Band minimum with Rashba spin–orbit coupling and a Zeeman term, in a square lattice with plane group p4gm

A spin-½ particle in the infinite plane has H = p² + p₁σy − p₂σx + 0.2 σz + V, where p₁ and p₂ are the components of −i∇ along ∇x and across it (on the side of ∇y), and

V = −2.5 C₁ + 4 C₂ − 2.5 C₃
C₁ = sin 2x sin y − sin x sin 2y
C₂ = cos 2x cos 2y
C₃ = cos 3x cos y + cos x cos 3y

Lengths are in units of a/2π and energies of (2πħ/a)²/2m, for a square of side a. Reciprocal vectors G = (h, j) have integer entries, and |G|² = h² + j². Bound its least energy E₁ over all Bloch vectors.

Bounds are rounded outwards (lower ones down, upper ones up), and squared distances are rounded up. Percentages come from the printed numbers.

Term by term V ≥ −(2.5×2 + 4×1 + 2.5×2) = −14, and subdividing the cell proves V ≥ v = −6.44. First bound E₀, the least energy of p² + V, whose eigenfunction is positive and so fully symmetric.

function | t = p² | mean square
f₁ = 1 | 0 | 1
f₂ = cos x cos y | 2 | 1/4
f₃ = cos 2x + cos 2y | 4 | 1
f₄ = sin 2x sin y − sin x sin 2y | 5 | 1/2
f₅ = cos 2x cos 2y | 8 | 1/4
f₆ = cos 3x cos y + cos x cos 3y | 10 | 1/2
f₇ = sin 3x sin 2y − sin 2x sin 3y | 13 | 1/2
f₈ = cos 4x + cos 4y | 16 | 1
f₉ = sin 4x sin y − sin x sin 4y | 17 | 1/2
f₁₀ = cos 3x cos 3y | 18 | 1/4
f₁₁ = cos 4x cos 2y + cos 2x cos 4y | 20 | 1/2
f₁₂ = sin 4x sin 3y − sin 3x sin 4y | 25 | 1/2
f₁₃ = sin 5x sin 2y − sin 2x sin 5y | 29 | 1/2

C₁f₁ = f₄
C₂f₁ = f₅
C₃f₁ = f₆
Vf₁ = −2.5 f₄ + 4 f₅ − 2.5 f₆
C₁f₄ = (1/2) f₁ − (1/2) f₂ − (1/4) f₃ + (1/2) f₆ − (1/4) f₈ − (1/2) f₁₀ + (1/4) f₁₁
C₂f₄ = −(1/4) f₉ + (1/4) f₁₂
C₃f₄ = (1/2) f₄ − (1/4) f₇ − (1/4) f₉ − (1/4) f₁₂ + (1/4) f₁₃
Vf₄ = −1.25 f₁ + 1.25 f₂ + 0.625 f₃ − 1.25 f₄ − 1.25 f₆ + 0.625 f₇ + 0.625 f₈ − 0.375 f₉ + 1.25 f₁₀ − 0.625 f₁₁ + 1.625 f₁₂ − 0.625 f₁₃

Orthogonal to f₁ and f₄, p² + V ≥ t + v ≥ 2 − 6.44 = −4.44. So E = −4.565 is a lower bound if the Schur complement of p² + V − E on f₁ and f₄ is nonnegative. Each other function lowers that by at most the product of its couplings over t + v − E, which leaves [[a, b], [b, c]], with
a = 4.565 − 4/6.125 − 3.125/8.125 ≥ 3.5273
c = 4.1575 − 0.390625/0.125 − 0.390625/2.125 − 0.78125/8.125 − 0.1953125/11.125 − 0.390625/14.125 − 0.0703125/15.125 − 0.390625/16.125 − 0.1953125/18.125 − 1.3203125/23.125 − 0.1953125/27.125 ≥ 0.6033
|b| = |−1.25 − 1.5625/8.125| ≤ 1.4424
As a > 0 and ac ≥ b², E₀ ≥ −4.565. From above, f₁ + u f₄ has energy (−2.5 u + 1.875 u²)/(1 + 0.5 u²), and u = 0.56 gives E₀ ≤ −0.701. More functions give −1.6063 ≤ E₀ ≤ −1.6062.

Without V the least energy is min [p² − √(p² + 0.04)] = −0.29, so E₁ ≥ −6.730. Multiplying the minimizing spinor plane wave by that eigenfunction gives E₁ ≤ E₀ − 0.29 ≤ −1.896. Completing squares, H = (p₁ + 0.5σy)² + (p₂ − 0.5σx)² − 0.5 + 0.2σz + V. A gauge field, even a matrix one, can't bring the kinetic energy below that of the spinor's modulus, so this diamagnetic inequality gives E₁ ≥ E₀ − 0.5 − 0.2 ≥ −2.307. Or give a share s of p² to the spin terms and the rest to V, and add the two parts' least energies. These rows include the best of s = 0.1, 0.2, …, 0.9:

s | spin part ≥ | lattice part ≥ | E₁ ≥
0.1 | −2.504 | −1.771 | −4.275
0.3 | −0.846 | −2.184 | −3.030
0.5 | −0.520 | −2.745 | −3.265

V's symmetries, with the spin turned to match and time reversed for each reflection, leave 1/8 of the zone, a triangle with corners Γ = (0, 0), X = (1/2, 0) and M = (1/2, 1/2). Keep 354 spinor waves, and use H ≥ p² − |p| − 6.64 on the rest, with |p| ≥ |G| − max |k|, in a Schur complement at energy 0.5, to get a lower matrix. Cut the domain into cells, and let μ be the lower matrix's least eigenvalue at k, which is at most the lowest band there. For any point c, μ − |k − c|² is concave in k, so its least value at the corners bounds the whole cell. With rounded entries, eight triangles give E₁ ≥ −2.109:

corners | μ there | c | squared distance to c | least difference
Γ, (1/4, 0), (1/8, 1/8) | −2.082, −2.089, −2.086 | (0.14, 0) | 0.020, 0.013, 0.016 | −2.102
(1/8, 1/8), (1/4, 0), (1/4, 1/4) | −2.086, −2.089, −2.092 | (0.25, 0.13) | 0.016, 0.017, 0.015 | −2.107
(1/4, 0), (3/8, 1/8), (1/4, 1/4) | −2.089, −2.093, −2.092 | (0.26, 0.13) | 0.017, 0.014, 0.015 | −2.107
(1/4, 0), X, (3/8, 1/8) | −2.089, −2.092, −2.093 | (0.38, 0.01) | 0.017, 0.015, 0.014 | −2.107
(1/4, 1/4), (3/8, 1/8), (1/2, 1/4) | −2.092, −2.093, −2.092 | (0.38, 0.25) | 0.017, 0.016, 0.015 | −2.109
(1/4, 1/4), (1/2, 1/4), (3/8, 3/8) | −2.092, −2.092, −2.093 | (0.38, 0.25) | 0.017, 0.015, 0.016 | −2.109
(3/8, 1/8), X, (1/2, 1/4) | −2.093, −2.092, −2.092 | (0.5, 0.12) | 0.016, 0.015, 0.017 | −2.109
(3/8, 3/8), (1/2, 1/4), M | −2.093, −2.092, −2.091 | (0.49, 0.37) | 0.014, 0.015, 0.017 | −2.108

Ritz's value at (3/8, 1/4), found by the bisection below, gives E₁ ≤ −2.09203. The slack is the distance to the best upper bound, as a share of E₀ − E₁ ≈ 0.486. Now bisect the worst cell repeatedly, each half keeping its parent's bound if that is better. Here the corner values and distances aren't rounded.

method | E₁ ≥ | slack | time
diamagnetic | −2.307 | 44% | –
sharing, s = 0.3 | −3.030 | 193% | –
one triangle | −2.211 | 24% | 0.2 s
eight triangles | −2.108 | 3.3% | 2.3 s
30 triangles | −2.0963 | 0.88% | 8.8 s
120 triangles | −2.0933 | 0.26% | 29 s
500 triangles | −2.09259 | 0.12% | 120 s

So −2.09259 ≤ E₁ ≤ −2.09203. At Γ the band is at least −2.082, so the minimum isn't there. The spin terms gain between 1.67 and 1.68 times what they do without V. At other couplings:

spin–orbit terms times | E₀ − E₁ | without V | a near-best k
0.5 | [0.263, 0.265] | 0.200 | (0, 0)
1 | [0.485, 0.487] | 0.290 | (0.38, 0.25)
1.5 | [0.977, 0.978] | 0.580 | (0, 0)